Building a superpotential for a wine-bottle well in two dimensions, one function at a time

In the continuum in two dimensions, H = −∇² + V(r) (ħ = 1, mass ½), with V(r) = −12(1 + 2r²)e^(−r²). Bound the lowest level E with m = 0 and with |m| = 2 by factorizing H. Errors are relative to the binding energy.

Bounds are rounded outwards (lower ones down, upper ones up). Errors come from the printed numbers, unless stated otherwise.

For m = 0 and any φ(r), let A = d/dr − 1/(2r) + φ. On reduced radial functions H = A†A + L, where L = V + φ′ + φ/r − φ², so E ≥ inf L (Barta), as A†A ≥ 0. If the solution of Au = 0 has a finite norm and energy, it gives the upper bound ⟨L⟩. Maximizing inf L is a convex problem. Of 27 candidate terms, each step adds the one that does best and can be rounded and proved in interval arithmetic, with near ties going to the shorter formula. A few of the others, picked by rank, are compared with it, using unrounded and uncertified optima. The tables give each step's bounds, L at a few radii, and the time to round and prove the lower bound. Errors are measured from the middle of the node count's interval.

1. Alone, r/√(4 + r²) leaves an error of 13%. Using r/(4 + r²) instead would make it 1.1 times as large, and using r e^(−0.25r²) instead would make it 1.2 times as large. With φ = 3r/√(4 + r²), L = 6/√(4 + r²) − 9r²/(4 + r²) − 3r²/(4 + r²)^(3/2) − 12e^(−r²) − 24r²e^(−r²) ≥ −13.1, tightest at r ≈ 0.82. Here u = √r exp(−3√(4 + r²)).
2. Adding r/(0.25 + r²) removes 42% of the error. That gain would be 89% as large with r e^(−2r), under 1% with 1/√r and under 1% with a constant. With φ = 3.5r/√(4 + r²) − 0.49r/(0.25 + r²), L = 7/√(4 + r²) − 0.98/(0.25 + r²) − 12.25r²/(4 + r²) + 3.43r²/((0.25 + r²)√(4 + r²)) − 3.5r²/(4 + r²)^(3/2) + 0.7399r²/(0.25 + r²)² − 12e^(−r²) − 24r²e^(−r²) ≥ −12.45, tightest at r ≈ 0 and 0.79. Here u = √r (0.25 + r²)^(0.245) exp(−3.5√(4 + r²)).
3. Adding r e^(−0.5r) removes 12% of the error. That gain would be 91% as large with r/(4 + r²), 45% with e^(−0.5r) and under 1% with 1/r. With φ = 3.5r/√(4 + r²) − 0.7r/(0.25 + r²) + 0.9r e^(−0.5r), φ′ = 14/(4 + r²)^(3/2) + 2.8(1 + 2r)(2r − 1)/(1 + 4r²)² + 0.45(2 − r)e^(−0.5r) and L ≥ −12.34, tightest at r ≈ 0.021 and 0.91.
4. Adding r e^(−r²) removes 96% of the error. That gain would be 93% as large with r/(1 + r²). With φ = −3r/√(4 + r²) − 0.51r/(0.25 + r²) + 7.78r e^(−0.5r) − 3.5185r e^(−r²), φ′ = −12/(4 + r²)^(3/2) + 2.04(1 + 2r)(2r − 1)/(1 + 4r²)² + 3.89(2 − r)e^(−0.5r) + 3.5185(2r² − 1)e^(−r²) and L ≥ −11.585, tightest at r ≈ 0.23, 0.72 and 1.4.

A validated node count gives −11.5531 < E < −11.5530.
step | lower | error | upper | error | L(0.07) | L(0.36) | L(0.7) | L(1.1) | L(2) | time
1 | −13.1 | 13% | −11.31 | 2.1% | −9.1 | −10.6 | −12.9 | −12.0 | −4.9 | 30 ms
2 | −12.45 | 7.8% | −11.26 | 2.5% | −12.33 | −11.61 | −12.36 | −11.38 | −5.17 | 80 ms
3 | −12.34 | 6.8% | −11.514 | 0.34% | −12.24 | −11.00 | −11.91 | −11.93 | −7.69 | 0.1 s
4 | −11.585 | 0.28% | u ∉ L² | – | −11.187 | −11.548 | −11.583 | −11.548 | −10.793 | 0.2 s

Refitting without one term multiplies the final unrounded error by 1.5 (r/√(4 + r²)), 11 (r/(0.25 + r²)), 28 (r e^(−0.5r)) and 25 (r e^(−r²)). At step 4 the dual optimum (uncertified), the lowest-energy distribution that these terms can't rule out, puts probabilities 0.203, 0.646 and 0.151 at r ≈ 0.229, 0.728 and 1.40. Its ⟨r⟩ ≈ 0.728 and ⟨V⟩ ≈ −13.2 compare with the true 0.724 and −13.2.

For |m| = 2, L = V + φ′ + 5φ/r − φ².

1. Alone, r/(4 + r²) leaves an error of 27%. Using r e^(−0.5r) instead would make it 1.1 times as large, and using r e^(−0.25r²) instead would make it 1.3 times as large. With φ = 11r/(4 + r²), L = 66/(4 + r²) − 143r²/(4 + r²)² − 12e^(−r²) − 24r²e^(−r²) ≥ −5.95, tightest at r ≈ 1.1. Here u = r^(5/2) (4 + r²)^(−11/2).
2. Adding r e^(−r²) removes 81% of the error. That gain would be 80% as large with r/(1 + r²). With φ = 13.49r/(4 + r²) − 1.9r e^(−r²), L = 80.94/(4 + r²) − 208.9601r²/(4 + r²)² − 23.4e^(−r²) − 20.2r²e^(−r²) + 51.262r²e^(−r²)/(4 + r²) − 3.61r²e^(−2r²) ≥ −4.93, tightest at r ≈ 0.97 and 2.9. Here u = r^(5/2) (4 + r²)^(−6.745) exp(−0.95e^(−r²)).
3. Adding r/√(1 + r²) removes 96% of the error. That gain would be 99.8% as large with r e^(−0.2r). With φ = 21.3r/(4 + r²) − 1.963r e^(−r²) − 2.1463r/√(1 + r²), φ′ = −21.3(2 + r)(r − 2)/(4 + r²)² + 1.963(2r² − 1)e^(−r²) − 2.1463/(1 + r²)^(3/2) and L ≥ −4.7058, tightest at r ≈ 0, 1.1 and 2.2.

A validated node count gives −4.69659 < E < −4.69658.
step | lower | error | upper | error | L(0.4) | L(0.82) | L(1.2) | L(1.6) | L(2) | time
1 | −5.95 | 27% | −4.56 | 2.9% | 1.05 | −4.64 | −5.86 | −4.12 | −2.67 | 20 ms
2 | −4.93 | 5.0% | −4.6934 | 0.068% | −3.91 | −4.86 | −4.80 | −4.41 | −4.39 | 80 ms
3 | −4.7058 | 0.20% | u ∉ L² | – | −4.6924 | −4.6988 | −4.7039 | −4.6816 | −4.6964 | 0.2 s

At step 2 the dual optimum (uncertified), the lowest-energy distribution that these terms can't rule out, puts probabilities 0.774 and 0.226 at r ≈ 0.997 and 2.94. Its ⟨r⟩ ≈ 1.44 and ⟨V⟩ ≈ −10.3 compare with the true 1.19 and −10.6.

These factorizations alone put the excitation energy between 6.808 and 6.892.